Quenched free energy of a disordered antiferromagnetic Ising chain in a field

Ising spins ± sit on an infinite chain. A step adds a spin, with weight x if it differs from the last one, times u if it is +. Steps are independently of type A with u = 6 or B with u = 4, equally likely, and x = 4 throughout. Bound γ = lim ⟨ln Z⟩/N = −βf per step.

Bounds are rounded outwards (lower ones down, upper ones up), as are the least and greatest ratios below. Gaps come from the printed numbers.

The state is the last spin, + or −. From the old state (row) to the new (column), the transfer matrices are A = [6 4; 24 1] and B = [4 4; 16 1].

By Jensen, averaging Z itself bounds γ from above: (1/2)A + (1/2)B = [5 4; 20 1] has the characteristic polynomial λ² − 6λ − 75 and top eigenvalue 3 + 2√21 ≈ 12.1652, so γ ≤ 2.4986. Multiplying each type's matrix by some c > 0 only adds ⟨ln c⟩ to γ, but can improve this annealed bound (Morita). Annealing shifts the types' frequencies to 0.561 and 0.439, and c = (4, 5) counters that. It gives [44 36; 176 9]/2, with eigenvalue 54, and subtracting (1/2) ln 4 + (1/2) ln 5 leaves γ ≤ 2.4912. Such weights on runs of 2, 3 and 4 steps give 2.4910381, 2.4910350 and 2.4910343. From below, ln Z is convex in the entries' logarithms, so each entry may be replaced by its geometric mean: [4.89898 4; 19.5959 1] has eigenvalue 12.0150, and γ ≥ 2.4861.

End the product of matrices with the column e = (1, 2), which doesn't change γ. A step M after the k steps W multiplies Z by a weighted mean of the ratios of WMe's components to We's, whatever came earlier. So the mean logarithms of the least and greatest ratio bound γ.
k = 0: Ae = (14, 26): 13 to 14; Be = (12, 18): 9 to 12. So (1/2) ln 13 + (1/2) ln 9 ≤ γ ≤ (1/2) ln 14 + (1/2) ln 12, or 2.381 ≤ γ ≤ 2.562.
k = 1: AAe = (188, 362): 94/7 to 181/13; ABe = (144, 306): 72/7 to 153/13; BAe = (160, 250): 40/3 to 125/9; BBe = (120, 210): 10 to 35/3. So (1/4) ln(94/7) + (1/4) ln(72/7) + (1/4) ln(40/3) + (1/4) ln 10 ≤ γ ≤ (1/4) ln(181/13) + (1/4) ln(153/13) + (1/4) ln(125/9) + (1/4) ln(35/3), or 2.455 ≤ γ ≤ 2.547.
k = 2: AAAe = (2576, 4874): 13.464 to 644/47; AABe = (2088, 3762): 10.392 to 522/47; ABAe = (1960, 4090): 13.366 to 245/18; ABBe = (1560, 3090): 515/51 to 65/6; BAAe = (2200, 3370): 337/25 to 55/4; BABe = (1800, 2610): 261/25 to 45/4; BBAe = (1640, 2810): 281/21 to 41/3; BBBe = (1320, 2130): 71/7 to 11. The unrounded ratios give 2.462 ≤ γ ≤ 2.510.
k = 3: AAAAe = (34952, 66698): 13.568 to 13.685; AAABe = (27576, 53874): 10.704 to 11.054; AABAe = (28120, 51130): 13.467 to 13.592; AABBe = (21720, 40530): 905/87 to 10.774; ABAAe = (26680, 56170): 667/49 to 13.734; ABABe = (21240, 45810): 531/49 to 11.201; ABBAe = (21080, 42170): 527/39 to 13.648; ABBBe = (16440, 33810): 137/13 to 10.942; BAAAe = (29800, 46090): 149/11 to 13.677; BAABe = (23400, 37170): 117/11 to 11.030; BABAe = (24200, 35450): 121/9 to 13.583; BABBe = (18600, 28050): 31/3 to 935/87; BBAAe = (22280, 38570): 557/41 to 13.726; BBABe = (17640, 31410): 441/41 to 11.178; BBBAe = (17800, 29050): 445/33 to 13.639; BBBBe = (13800, 23250): 115/11 to 775/71. The unrounded ratios give 2.481 ≤ γ ≤ 2.506.

Gaps are relative to the plain annealed bound's excess over the last row's midpoint, 0.0076.
k | sequences | γ ≥ | γ ≤ | gap | time
3 | 16 | 2.481 | 2.506 | 329% | <0.01 s
4 | 32 | 2.483 | 2.496 | 171% | <0.01 s
5 | 64 | 2.4887 | 2.4947 | 79% | <0.01 s
6 | 128 | 2.4892 | 2.4923 | 41% | <0.01 s
7 | 256 | 2.4904 | 2.4920 | 21% | <0.01 s
8 | 512 | 2.49057 | 2.49134 | 10% | <0.01 s
10 | 2,048 | 2.49091 | 2.49111 | 2.6% | <0.01 s
12 | 8,192 | 2.491003 | 2.491054 | 0.67% | 0.04 s
14 | 32,768 | 2.491026 | 2.491039 | 0.17% | 0.2 s
16 | 131,072 | 2.4910319 | 2.4910352 | 0.043% | 0.6 s
18 | 524,288 | 2.49103344 | 2.49103426 | 0.011% | 2 s

The periodic chain AB = [88 28; 112 97] grows at 2.5009 per step, above γ. Long pure stretches, with eigenvalues (7 + √409)/2 and (5 + √265)/2, give 2.4878, below γ.